Onsager's bound for 38 ions in an anisotropic harmonic trap

38 classical point ions move in three dimensions: 30 of kind A (charge q = 1) and 8 of kind B (charge q = 8). A pair at distance r has the energy qq′/r, and the trap gives each particle q(x² + 9y² + 9z²)/2. Enclose the lowest energy E₀.

Bounds are rounded outwards (lower ones down, upper ones up), and the balanced spring constants down. Gaps come from the printed bounds.

Onsager's idea is to smear each charge over a ball of radius a. By Newton's theorem that can only lower the repulsions, and it adds the self-energy 3q²/(5a). The result is a charged fluid, whose energy is convex in its density, so it can't lie below the fluid's equilibrium.

The fluid. A uniform ellipsoid with charge Q = 94 cancels the trap if its semi-axes have the product 3Q/19 = 282/19 and its depolarizing factors are 1/19, 9/19 and 9/19. The semi-axes X, Y, Z = 7.3924, 1.41696, 1.41696 balance spring constants of 0.99999, 8.99989, 8.99989, just below the true ones, which keeps the bound valid. Its energy is 0.9Q² R_F(X², Y², Z²) = 7952.4 × 0.32193875 ≈ 2560.186, with Carlson's elliptic integral.

Smearing also raises a particle's trap energy by (19/10)qa². The two costs are least at a³ = (3/19)q, when the ball has the fluid's density, and then total 0.9q²/a. The table uses the unrounded a.
kind | a | cost each | cost in all
A | 0.5405 | 1.66515 | 49.955
B | 1.081 | 53.28479 | 426.278
Subtracting 476.233 gives E₀ ≥ 2083.95.

The best of 300 numerical descents gives 2083.95 ≤ E₀ ≤ 2091.05. Smearing adds 16.71 to each of its second moments Σqx², which the table compares with the fluid's.
axis | fluid's edge | farthest particle | fluid's moment | crystal's | smeared crystal's
x | 7.39 | 6.78 | 1027 | 1007 | 1024
y | 1.42 | 1.03 | 37.75 | 22.78 | 39.49
z | 1.42 | 1.07 | 37.75 | 20.20 | 36.91

Overlapping balls account for 10.2% of the gap (uncertified, from unrounded values): 17 AA pairs within 1.08, the closest at 0.95 (under 0.1%); 61 AB pairs within 1.62, the closest at 1.33 (4.1%) and 7 BB pairs within 2.16, the closest at 1.76 (6.1%). The rest is the smeared crystal's energy above the fluid's. Relative to the correlation energy, 469.1, by which the crystal undercuts the 2560.186 of the fluid, the gap is 1.5%. Other shapes, each at its best size, do no better:
smearing | lower bound | gap
hollow spheres | 2060.1 | 6.6%
Gaussian clouds | 2067.8 | 5.0%
balls of one radius, 0.969 | 2056.8 | 7.3%

By the virial theorem the trap holds a third of E₀, so in any ground state its energy is between 694.65 and 697.02.